Second-order perturbation theory made rigorous: a lower bound on the ⁵S° energy of Mn¹⁹⁺

In Mn¹⁹⁺, N = 6 electrons move around a fixed nucleus of charge Z = 25. In atomic units their nonrelativistic Hamiltonian is H = Σ h_i + Σ 1/r_ij, with h = −½∇² − Z/r and the second sum over the 15 pairs. We bound E, the lowest energy with total spin S = 2, orbital angular momentum L = 0 and odd parity, in the continuum and not just in a basis set. H conserves those and the z components of S and L, so we fix them all. States and levels of H always mean those of this sector. Working is shown rounded, but the final bounds have been verified in interval arithmetic from the exact integrals. Bounds on E are rounded outwards, and the windows between them come from the printed numbers. Some other working uses unrounded values, so its last digits may not match, and a number printed as zero may only be small.

Shells and pairs
The levels of h are −Z²/2n², which is −312.5 for the K shell (1s) and −78.125 for the L shell (2s and 2p). Call everything orthogonal to them external, or X. There h ≥ −Z²/18 = −34.7. The lowest occupation of the shells is K²L⁴, with a one-electron energy of −(3/2)Z² = −937.5. Its only ⁵S° term comes from the configuration 1s² 2s 2p³. Call it Φ. Here are the hydrogenic pair states ψ, with the mean number of pairs that Φ has in each. The last column is the squared norm of the part of ψ/r₁₂ in which both electrons are external.
pair | number | ⟨r₁₂⟩ | ⟨1/r₁₂⟩ | both external
1s² ¹S | 1 | 0.08750 | 15.62 | 120
1s2s ¹S | 1/2 | 0.2468 | 5.796 | 22.7
1s2s ³S | 3/2 | 0.2505 | 4.698 | 0.618
1s2p ¹P° | 3/2 | 0.2043 | 6.497 | 11.8
1s2p ³P° | 9/2 | 0.2153 | 5.643 | 2.74
2s² ¹S | 0 | 0.3386 | 3.760 | –
2s2p ¹P° | 0 | 0.2691 | 4.785 | –
2s2p ³P° | 3 | 0.3563 | 3.320 | 0.995
2p² ¹S | 0 | 0.2733 | 5.420 | –
2p² ³P | 3 | 0.2888 | 4.102 | 2.25
2p² ¹D | 0 | 0.2826 | 4.629 | –
The pairs 2s² ¹S and 2p² ¹S have the same symmetry. The element between them is 0.07551 for r₁₂.

The upper bound
Summed over the pairs, the repulsion is 15.62 + (1/2)·5.796 + (3/2)·4.698 + (3/2)·6.497 + (9/2)·5.643 + 3·3.320 + 3·4.102 = 83.0, so the hydrogenic state has the energy −854.5. With Z − q in place of Z in its orbitals, it has −(3/2)(Z² − q²) + 3.319(Z − q). That is least at q = 1.11, and gives E ≤ −856.3. Hydrogenic orbitals with the separate charges 24.6 for 1s, 23.5 for 2s and 22.4 for 2p, made orthogonal in order of n, give E ≤ −857.7.

Floors under the other states
Bazley's inequality says that 1/r₁₂ ≥ Π(Π r₁₂ Π)⁻¹Π for any projector Π on pair states. For each pair we may choose Π according to where the other electrons are, since that commutes with everything that acts on the pair. Take Π to project on the KK, KL or LL pair states, whichever makes the number of K electrons 2. The resulting Hamiltonian conserves the occupation of the shells. With two K electrons, each pair within the K and L shells keeps a repulsion of 1/⟨r₁₂⟩. The exception is 2s² ¹S with 2p² ¹S, whose 2 × 2 matrix has to be inverted. That gives them 3.147 and 3.899, with −0.8696 between them. All other pairs keep nothing.

In K²L³X, the K and L electrons must have spin 3/2. Of such terms, 1s² 2s 2p² ⁴P keeps the least repulsion, 11.43 + (1/2)·4.052 + (3/2)·3.993 + 4.894 + 3·4.646 + 2·2.807 + 3.463 = 47.4. In the same way, each other occupation that occurs in the sector has a floor under its energy.
occupation | one-electron energy ≥ | lowest term | repulsion kept | floor
K²L³X | −894.1 | 1s² 2s 2p² ⁴P | 47.4 | −846.7
K²L²X² | −850.7 | 1s² 2s 2p ³P° | 31.7 | −819.0
KL⁵ | −703.1 | – | 0 | −703.1
KL⁴X | −659.7 | – | 0 | −659.7
KL³X² | −616.3 | – | 0 | −616.3
L⁵X | −425.3 | – | 0 | −425.3
L⁴X² | −381.9 | – | 0 | −381.9
Of the remaining occupations that symmetry doesn't rule out, K²LX³ has the lowest floor, −787.8.
Φ itself keeps a repulsion of 66.5, for an energy of −871.0. So far, then, E ≥ −871.0.

Treating Φ exactly
We needn't give up any repulsion in Φ. Let μ = ⟨Φ|H|Φ⟩ = −854.5, and let R = (H − μ)Φ be the residual. Divide the states orthogonal to Φ into parts, such that H is at least the operator that equals μ + g_c on part c, and let w_c be the squared norm of R in that part. For a state aΦ + Σ χ_c, completing the square in each χ_c gives
⟨H − μ + x⟩ ≥ x|a|² + Σ [2 Re(a⟨χ_c|R⟩) + (x + g_c)|χ_c|²] ≥ [x − Σ w_c/(x + g_c)]|a|².
So E ≥ μ − x whenever every x + g_c is positive and x ≥ Σ w_c/(x + g_c). This is the Feshbach–Schur, or Löwdin, bound. Each gap g_c is a floor less μ.

Since Φ is an eigenstate of Σ h_i, R is just the part of (Σ 1/r_ij)Φ that is orthogonal to Φ. Its weight in KL³X² is (1/2)·22.7 + (3/2)·0.618 + (3/2)·11.8 + (9/2)·2.74 = 42.3. Its weight in K²L³X can be estimated from the spherical mean Y(r) of the potential that an outer electron feels from the others. The external part of Y times its orbital has a squared norm of ⟨Y²⟩ less the part within K and L, which is 614.1 − 539.2 = 74.8 for 2s and 709.2 − 638.8 = 70.4 for 2p. That adds up to 286 over the outer electrons, and with exchange and the other moves it is 230. Its whole squared norm is the variance σ² = 470, and the lowest gap is g = 7.8. Temple's inequality would give x = σ²/g = 60.4. Our inequality with a single part needs x(x + 7.8) = 470, or x = 18.1. But not all of R lies at the lowest floor. With one part for each occupation, x = 12.4:
part | weight w | gap g | w/(x + g)
K²L³X | 230 | 7.8 | 11.4
K²L²X² | 9.75 | 35.5 | 0.2
KL⁵ | 9.56 | 151.4 | 0.1
KL⁴X | 54.4 | 194.8 | 0.3
KL³X² | 42.3 | 238.2 | 0.2
L⁵X | 3.91 | 429.2 | 0.0
L⁴X² | 120 | 472.6 | 0.2

Step 1
We can divide a part further by the hydrogenic shell n of its external electrons, counting the continuum as n = ∞. Beyond shell n, each has h ≥ −Z²/2(n + 1)². At each step we try separating the next shell wherever we can, as far as n = 4 for one external electron and n = 3 for two.

Fixing the angular momentum l of a lone external electron fixes the parity of the others and limits their L, which can rule out their lowest term. In each part of K²L³X that isn't yet divided by l, we try separating l = 0, the only l with any weight that would raise the floor.

The Hamiltonian H′ behind the floors discards D = H − H′ ≥ 0, whose mean in Φ is Δ = 83.0 − 66.5 = 16.5. With P = |Φ⟩⟨Φ|, our bound amounts to dropping (1 − P)D(1 − P). If we drop (1 − τP)D(1 − τP) instead, R is multiplied by τ, and Φ loses (1 − τ)²Δ. Writing s = Σ w_c/(x + g_c), the condition becomes x ≥ (1 − τ)²Δ + τ²s, which at the best τ is x ≥ sΔ/(s + Δ).

Of the seven divisions that we try, we list the best two.
try | x falls by
separate n = 3 in K²L³X | 2.5
separate l = 0 in K²L³X | 0.2
use the discarded repulsion | 4.4
So we use the discarded repulsion. Then x = 8.0, with s = 15.6.

Step 2
Of the seven divisions that we try, we list the best three.
try | x falls by
separate n = 3 in K²L³X | 1.3
separate l = 0 in K²L³X | 0.1
separate n = 3 in K²L²X² | 0.0
So we separate n = 3 in K²L³X. Then x = 6.7, with:
part | weight w | gap g | w/(x + g)
K²L³X with n = 3 for X | 72.8 | 7.8 | 5.0
K²L³X with n ≥ 4 for X | 157 | 23.0 | 5.3

Step 3
The floors don't need any repulsion in Φ. So where Π would put a pair's electron back in the L shell to make K²L⁴, we can instead project on pairs with that electron in shell n = 3. The largest eigenvalue of r₁₂ is under 13.62/Z with a K partner and 16.81/Z with an L partner, so that shell's floor in K²L³X rises by 25(2/13.62 + 3/16.81) = 8.1. But Φ then keeps only its KK repulsion, so Δ grows to 71.5.

Of the eight divisions that we try, we list the best three.
try | x falls by
separate l = 0 in K²L³X with n = 3 for X | 0.0
separate n = 4 in K²L³X | 0.3
separate l = 0 in K²L³X with n ≥ 4 for X | 0.0
let the n = 3 electron of K²L³X feel the repulsion | −1.4
So we separate n = 4 in K²L³X. Then x = 6.4, with:
part | weight w | gap g | w/(x + g)
K²L³X with n = 4 for X | 20.9 | 23.0 | 0.7
K²L³X with n ≥ 5 for X | 136 | 30.0 | 3.7

Step 4
Of the eight divisions that we try, we list the best three.
try | x falls by
separate l = 0 in K²L³X with n = 3 for X | 0.0
separate l = 0 in K²L³X with n ≥ 5 for X | 0.0
separate n = 3 in K²L²X² | 0.0
let the n = 3 electron of K²L³X feel the repulsion | −1.1
We keep a try only if it lowers x by at least 0.2, before rounding. Here none does, so we stop.

The proof
Take x = 6.5. The lowest gap of any state is 7.8, so every x + g_c is positive, and Σ w_c/(x + g_c) = 72.772/14.279 + 20.912/29.470 + 136.28/36.501 + 9.7493/41.996 + 9.5607/157.90 + 54.394/201.30 + 42.319/244.71 + 3.9064/435.68 + 119.74/479.08 = 10.53. With Δ = 16.48, that makes sΔ/(s + Δ) = 6.43 ≤ x. So E ≥ μ − 6.5, with μ ≥ −854.6.

Result
−861.1 ≤ E ≤ −857.7. The window of 3.4 is 4.1% of the hydrogenic state's repulsion, where Bazley's inequality alone left 13.3.